The hyperfine ground state of a trapped electron with 92 nuclei

A spin 1/2, S₁, has H = Σ A S₁·I (model values, MHz) with 6 × ³⁵Cl (I = 3/2, A = 50), 6 × ³⁹K (I = 3/2, A = 40), 8 × ²³Na (I = 3/2, A = 30), 12 × ¹⁹F (I = 1/2, A = 24), 12 × ¹⁹F (I = 1/2, A = 10), 24 × ³⁹K (I = 3/2, A = 8) and 24 × ²³Na (I = 3/2, A = 5). Bound the lowest energy E₀.

Bounds are rounded outwards (lower ones down, upper ones up), term by term in the sums for δ. Errors come from the printed bounds.

E₀ is at least the sum of the minima of H's parts, and for spins a ≤ b a dot product lies between −a(b+1) and ab. Nucleus by nucleus, E₀ ≥ −6×50×(1/2)×(3/2 + 1) − 6×40×(1/2)×(3/2 + 1) − 8×30×(1/2)×(3/2 + 1) − 12×24×(1/2)×(1/2 + 1) − 12×10×(1/2)×(1/2 + 1) − 24×8×(1/2)×(3/2 + 1) − 24×5×(1/2)×(3/2 + 1) = −1671.

Call the groups' total spins S₂ to S₈. A star of bonds has no sign problem, so by Perron–Frobenius the ground state has each at its largest size, K = 6×3/2 = 9 for S₂, 6×3/2 = 9 for S₃, 8×3/2 = 12 for S₄, 12×1/2 = 6 for S₅, 12×1/2 = 6 for S₆, 24×3/2 = 36 for S₇ and 24×3/2 = 36 for S₈. Lieb–Mattis gives its total spin, S = |9 + 9 + 12 + 6 + 6 + 36 + 36 − 1/2| = 227/2. The collinear state gives E₀ ≤ −(1/2)×(50×9 + 40×9 + 30×12 + 24×6 + 10×6 + 8×36 + 5×36) = −921, and group by group E₀ ≥ −50×(1/2)×(9 + 1) − 40×(1/2)×(9 + 1) − 30×(1/2)×(12 + 1) − 24×(1/2)×(6 + 1) − 10×(1/2)×(6 + 1) − 8×(1/2)×(36 + 1) − 5×(1/2)×(36 + 1) = −1004.5.

Slice the couplings into nested layers, each with one coupling to a sum of spins S(…):
  10 S₁·S₂ ≥ −10×(1/2)×(9 + 1) = −50
  10 S₁·S(2,3) ≥ −10×(1/2)×(18 + 1) = −95
  6 S₁·S(2,3,4) ≥ −6×(1/2)×(30 + 1) = −93
  14 S₁·S(2,3,4,5) ≥ −14×(1/2)×(36 + 1) = −259
  2 S₁·S(2…6) ≥ −2×(1/2)×(42 + 1) = −43
  3 S₁·S(2…7) ≥ −3×(1/2)×(78 + 1) = −118.5
  5 S₁·S(2…8) ≥ −5×(1/2)×(114 + 1) = −287.5
So E₀ ≥ −946.

For spin 1/2 and A > 0 the ground state has every group up and the central spin down, mixed with single flip-flops. Its energy is −ΣAK/2 − δ, where the secular equation reads δ = Σ A²K/(2ΣAK + 2δ − A). Here 2ΣAK = 3684 and A²K = 50²×9 = 22500, 40²×9 = 14400, 30²×12 = 10800, 24²×6 = 3456, 10²×6 = 600, 8²×36 = 2304, 5²×36 = 900. The right side falls with δ, so upper and lower bounds alternate, starting from half the largest A:
  δ ≤ 25 gives δ ≥ 22500/3684 + 14400/3694 + 10800/3704 + 3456/3710 + 600/3724 + 2304/3726 + 900/3729 ≥ 6.1 + 3.89 + 2.91 + 0.93 + 0.16 + 0.61 + 0.24 = 14.84
  δ ≥ 14.84 gives δ ≤ 22500/3663.68 + 14400/3673.68 + 10800/3683.68 + 3456/3689.68 + 600/3703.68 + 2304/3705.68 + 900/3708.68 ≤ 6.15 + 3.92 + 2.94 + 0.94 + 0.17 + 0.63 + 0.25 = 15
  δ ≤ 15 gives δ ≥ 22500/3664 + 14400/3674 + 10800/3684 + 3456/3690 + 600/3704 + 2304/3706 + 900/3709 ≥ 6.14 + 3.919 + 2.931 + 0.936 + 0.161 + 0.621 + 0.242 = 14.95
  δ ≥ 14.95 gives δ ≤ 22500/3663.9 + 14400/3673.9 + 10800/3683.9 + 3456/3689.9 + 600/3703.9 + 2304/3705.9 + 900/3708.9 ≤ 6.141 + 3.92 + 2.932 + 0.937 + 0.162 + 0.622 + 0.243 = 14.957
So E₀ ≥ −(3684/4 + 14.957) = −935.957, and E₀ ≤ −935.95.

From above, couple spins of sizes a and b to c (a ⊗ b → c), step by step. In a coupled state Sᵢ acts as gᵢS(X) (projection theorem), with g = 1 at first. Joining X to Y adds the energy G times the product S(X)·S(Y), where G = Σ A gᵢgⱼ over the bonds between them:
  Align S(2,3,4,5) to 36: g = 1/6 for spin 6, 1/4 for spin 9 and 1/3 for spin 12.
  Align S(6,7,8) to 78: g = 1/13 for spin 6 and 6/13 for spin 36.
  S₁ with S(2,3,4,5), 1/2 ⊗ 36 → 71/2: product (1295.75 − 0.75 − 1332)/2 = −18.5, G = 50×(1/4) + 40×(1/4) + 30×(1/3) + 24×(1/6) = 36.5, energy −675.25; g scales by (0.75 − 18.5)/1295.75 = −1/73 and 74/73.
  S(1…5) with S(6,7,8), 71/2 ⊗ 78 → 227/2: product (12995.75 − 1295.75 − 6162)/2 = 2769, G = 10×(−1/73)×(1/13) + 8×(−1/73)×(6/13) + 5×(−1/73)×(6/13) = −88/949, energy −18744/73.
So E₀ ≤ −675.25 − 18744/73 < −932.01, with S = 227/2.

Diagonalizing 8 states certifies −935.9552 ≤ E₀ ≤ −935.9551 MHz. Measured from the upper end, and relative to the 14.9551 that it gains below the collinear state, the errors are 4915% for nuclei, 458% for groups, 67% for layers, 0.013% for δ's lower bound on E₀ and 26% for the coupled state. At total Sᶻ = 227/2, ⟨Sᶻ⟩ ≈ −0.492 for S₁, 8.997 for S₂, 8.998 for S₃, 11.998 for S₄, 6.000 for S₅, 6.000 for S₆, 36.000 for S₇ and 36.000 for S₈, which add up to it apart from rounding.